Certified bond orders and charges of a C₁₂H₁₂ non-Kekulé diradical with one pentagon in the extended Hubbard model

The molecule is C₁₂H₁₂, with the SMILES [CH2]C(=C)C([CH2])=CC=C1C=CC=C1. Its 12 carbons, numbered in that order, have one π orbital each, and the 12 bonds are 1–2–3, 4–5, 6–7–…–12, 2–4, 4–6 and 8–12. The Hamiltonian is H = −t Σ hᵢⱼ + U Σ nᵢ↑nᵢ↓ + V Σ (nᵢ − 1)(nⱼ − 1), where hᵢⱼ = Σσ (c†ᵢσ cⱼσ + h.c.) hops along a bond. Here t = 1, U = 4 and V = 1 on the bonds, so energies are in units of t.

Consider the lowest state of this finite lattice model with 12 π electrons and total spin S = Sᶻ = 0, or the equal mixture if there are several. We bound its expectation values of 12 local operators X, such as h₉,₁₀, n₉, n₁↑n₁↓ and S₉·S₁₀. A bond's order is ⟨hᵢⱼ⟩/2.

Bounds are rounded outwards (lower ones down, upper ones up, after a tiny safety margin that can shift even round values). Ratios and percentages come from the printed numbers.

The Hückel levels are −2.201, −2, −1.312, −0.872, −0.618, −0.307, 0, 0.578, 1.136, 1.618, 1.856 and 2.123, so 12 free electrons close a shell below a gap of 0.307. Atom by atom, the frontier orbitals are (0.08, 0.03, 0.08, −0.16, −0.53, 0.45, 0.30, −0.36, −0.21, 0.30, 0.30, −0.21) at −0.307 and (0.71, 0, −0.71, 0, 0, 0, 0, 0, 0, 0, 0, 0) at 0. A Lanczos vector of spin 0 over 853,776 determinants shows that the lowest singlet has ⟨H⟩ ≤ −7.6275, against −6.4648 for the best determinant found, a correlation energy of 1.1627. So that singlet's ⟨X⟩ lies between the least and greatest values over all moments that obey its ceiling on ⟨H⟩, make ⟨A†B⟩ a positive semidefinite matrix, and have ⟨A†Z⟩ = 0 for Z = Σnᵢ − 12 and the total Sᶻ and S⁺. They are also invariant under spin rotations and the four permutations of the atoms that preserve H. A and B run over 1, cᵢσ, nᵢ, nᵢ↑nᵢ↓, cᵢ↑cᵢ↓ and the spins Sᵢ and the families below, together with adjoints, spin-rotated images and i ↔ j.

level | added | moments | ⟨H⟩ ≥ | room under the ceiling | room/correlation energy | seconds for all X
1 | nᵢ↓cᵢ↑ on the 12 atoms | 412 | −10.2515 | 2.6240 | 226% | 5.9
2 | c†ᵢσ cⱼσ′ and cᵢσ cⱼσ′ on the 12 bonds | 877 | −8.8304 | 1.2029 | 103% | 29
3 | Sᶻᵢcⱼ↑ + S⁻ᵢcⱼ↓ on the 12 bonds; nᵢcⱼ↑ on the 12 bonds | 1824 | −8.2489 | 0.6214 | 53% | 150
4 | stationarity conditions, ⟨[H, A†B]⟩ = 0, true of any eigenstate, for A and B of the form cᵢ↑ or nᵢ↓cᵢ↑ | 1917 | −8.2202 | 0.5927 | 51% | 200

Each end of each interval on ⟨X⟩ has its own verified certificate.

X | free electrons | level 1 | level 2 | level 3 | level 4 | symmetry-averaged trial state
h₁₂ | 1.323 | [−0.45, 1.42] | [0.11, 1.42] | [0.424, 1.397] | [0.575, 1.259] | 1.093
h₂₄ | 0.695 | [−1.23, 1.99] | [−0.59, 1.81] | [−0.225, 1.566] | [−0.026, 1.363] | 0.646
h₄₅ | 1.632 | [−1.32, 2.01] | [−0.45, 2.00] | [0.066, 1.931] | [0.172, 1.654] | 1.242
h₉,₁₀ | 1.359 | [−0.57, 2.01] | [0.09, 1.90] | [0.294, 1.791] | [0.382, 1.626] | 1.413
h₁₀,₁₁ | 1.233 | [−1.31, 2.01] | [−0.48, 1.96] | [−0.096, 1.838] | [0.036, 1.632] | 0.621
h₉,₁₀ − h₁₀,₁₁ | 0.126 | [−2.37, 2.64] | [−1.73, 1.98] | [−1.432, 1.616] | [−1.205, 1.379] | 0.792
n₈ | 1.152 | [0.11, 1.91] | [0.37, 1.65] | [0.566, 1.455] | [0.755, 1.254] | 0.969
n₉ | 1.182 | [0.31, 1.71] | [0.57, 1.46] | [0.711, 1.325] | [0.825, 1.186] | 1.036
n₁↑n₁↓ | 0.062 | [−0.01, 0.69] | [−0.01, 0.41] | [−0.001, 0.280] | [0.019, 0.214] | 0.071
n₉↑n₉↓ | 0.349 | [−0.01, 0.73] | [−0.01, 0.49] | [0.007, 0.375] | [0.039, 0.285] | 0.147
S₉·S₁₀ | −0.173 | [−0.75, 0.75] | [−0.68, 0.20] | [−0.625, 0.081] | [−0.560, 0.066] | −0.452
S₁₀·S₁₁ | −0.143 | [−0.76, 0.76] | [−0.71, 0.26] | [−0.645, 0.199] | [−0.569, 0.187] | −0.076

No level proves that bond 9–10 has a higher order than 10–11, that the interaction lowers ⟨S₉·S₁₀⟩, that atom 9 has a negative π charge or that atom 8 has a positive π charge, as in the trial state. Subtracting level 4's intervals of h₉,₁₀ and h₁₀,₁₁ would give [−1.250, 1.590], 1.10 times as wide as bounding the difference itself. Stationarity narrows the intervals by 10% for S₁₀·S₁₁ up to 44% for n₈.

A worse trial state raises the ceiling. At level 3 the interval for h₁₀,₁₁ then grows like this:

ceiling raised by | room | interval | width/√room
0 | 0.6214 | [−0.096, 1.838] | 2.5
0.6 | 1.2214 | [−0.566, 1.981] | 2.3
2 | 2.6214 | [−1.276, 2.001] | 2.0
9 | 9.6214 | [−2.001, 2.001] | 1.3

From the first row to the third, the width goes as the room to the power 0.37.